Casimir inequalities for a spin-(½, 2, 3/2) Heisenberg strip with three sites and six squares per cell

Each cell n ∈ ℤ has spins aₙ, bₙ and cₙ of lengths ½, 2 and 3/2 (ħ = 1), and

H = Σₙ [aₙ·bₙ + 2 (aₙ·cₙ + bₙ·bₙ₊₁) + aₙ·aₙ₊₁ + bₙ·cₙ₊₁ + cₙ·bₙ₊₁].

Bound the ground-state energy per cell, e, in exact rationals by adding angular momenta.

Bounds are rounded outwards (lower ones down, upper ones up). The gap and percentages come from the printed bounds, and the one after “at most” is rounded up.

Averaged over n, let x = ⟨aₙ·bₙ⟩, y = ⟨aₙ·cₙ⟩, z = ⟨aₙ·aₙ₊₁⟩, u = ⟨bₙ·bₙ₊₁⟩ and v = ⟨bₙ·cₙ₊₁ + cₙ·bₙ₊₁⟩/2, so that e = x + 2y + z + 2u + 2v. A block here is two groups of spins, with one coupling inside each and one between them. The pairs in a group of total length A add up to [A(A + 1) − Σs(s + 1)]/2, and groups of lengths A ≥ B have a scalar product in [−B(A + 1), AB]. A block's lowest level, averaged over its images under the lattice's symmetries, is a linear inequality on the means, and a linear program combines these.

Single bonds give x ≥ −3/2, y ≥ −5/4, z ≥ −3/4, u ≥ −6 and v ≥ −9/2, so e ≥ −3/2 − 5/2 − 3/4 − 12 − 9 = −103/4 = −25.75.

Blocks of three spins:
- a₁·(b₁ + c₁) ≥ −½×(7/2 + 1), so x + y ≥ −9/4 (the last optimum had −11/4).
- a₁·(c₁ + a₂) ≥ −½×(2 + 1), so y + z ≥ −3/2 (was −2).
- b₂·(b₁ + b₃) ≥ −2×(4 + 1), so u ≥ −5 (was −6).
- c₂·(b₁ + b₃) ≥ −3/2×(4 + 1), so v ≥ −15/4 (was −9/2).
Then e = (x + y) + (y + z) + 2u + 2v ≥ −9/4 − 3/2 − 10 − 15/2 = −85/4 = −21.25. An optimal point is x = −1, y = −5/4, z = −1/4, u = −5, v = −15/4.

Blocks of four spins:
- a₂·(a₁ + c₂ + a₃) ≥ −½×(5/2 + 1), so y + 2z ≥ −7/4.
- c₂·(b₁ + a₂ + b₃) ≥ −3/2×(9/2 + 1), so y + 2v ≥ −33/4 (was −35/4).
- b₂·(b₁ + c₁ + b₃) ≥ −2×(11/2 + 1), so 2u + v ≥ −13 (was −55/4).
Then e = (x + y) + (1/2)(y + 2z) + (1/2)(y + 2v) + (2u + v) ≥ −9/4 − 7/8 − 33/8 − 13 = −81/4 = −20.25. An optimal point is x = −1, y = −5/4, z = −1/4, u = −19/4, v = −7/2.

Blocks of five spins:
- b₂·(b₁ + c₁ + b₃ + c₃) ≥ −2×(7 + 1), so u + v ≥ −8 (was −33/4).
Then e = (x + y) + (y + z) + 2(u + v) ≥ −9/4 − 3/2 − 16 = −79/4 = −19.75. An optimal point is x = −1, y = −5/4, z = −1/4, u = −9/2, v = −7/2. Such blocks of six gain nothing in x, y, z, u and v alone.

All two-group blocks of up to six among nine consecutive spins (ordered a₁, b₁, c₁, a₂, …), with 18 unknowns, stay at −79/4.

From above, take products of blocks in which two groups at full length are coupled to their least total spin. The projection theorem gives the moments, and a bond between blocks has their product. Periods of 1, 2 and 3 cells were searched.
- Single spins, repeated every two cells: point a₁, b₂, c₂ up and b₁, c₁, a₂ down. Then x = −1, y = −3/4, z = −1/4, u = −4 and v = −3, so e ≤ −67/4 = −16.75.
- Pairs: nothing lower was found.
- Up to four spins: nothing lower was found.

Numerically, locally translation-invariant density matrices on 7 spins certify e ≥ −19.854 (3 s for the best cluster tried), and a matrix-product state of bond dimension 32 certifies e ≤ −18.727 (3 s). The gap between the rational bounds −79/4 and −67/4 is 3.00, about 16% of |e| ≈ 18.727. By the numerical bounds, the rational lower bound's own error is at most 35% of that gap.

The matrix-product state has x = −1.0269, y = −1.0426, z = −0.2517, u = −4.4693 and v = −3.2128 (uncertified). Its excess over −79/4, which includes its own error, is the sum of each inequality's slack times its multiplier:

inequality | slack | multiplier | product
x + y ≥ −9/4 | 0.1805 | 1 | 0.1805
y + z ≥ −3/2 | 0.2057 | 1 | 0.2057
u + v ≥ −8 | 0.3179 | 2 | 0.6358

These products, from the rounded means, add up to 1.0220.

With coupling J on the x, z and v bonds, e = Jx + 2y + Jz + 2u + 2Jv. Other blocks then matter too:
- a₁·(b₁ + c₁ + a₂) ≥ −½×(4 + 1), so x + y + z ≥ −5/2.
- a₂·(a₁ + b₂ + c₂ + a₃) ≥ −½×(9/2 + 1), so x + y + 2z ≥ −11/4.
- b₂·(b₁ + c₁ + a₂ + b₃ + c₃) ≥ −2×(15/2 + 1), so x + 2u + 2v ≥ −17.
- a₁·(b₁ + a₂) ≥ −½×(5/2 + 1), so x + z ≥ −7/4.

J | optimal x, y, z, u, v | e ≥
0 to 1 | −1, −5/4, −1/4, −5, −3 | −25/2 − (29/4)J
1 to 2 | −1, −5/4, −1/4, −9/2, −7/2 | −23/2 − (33/4)J
2 to 8 | −3/2, −3/4, −1/4, −4, −15/4 | −19/2 − (37/4)J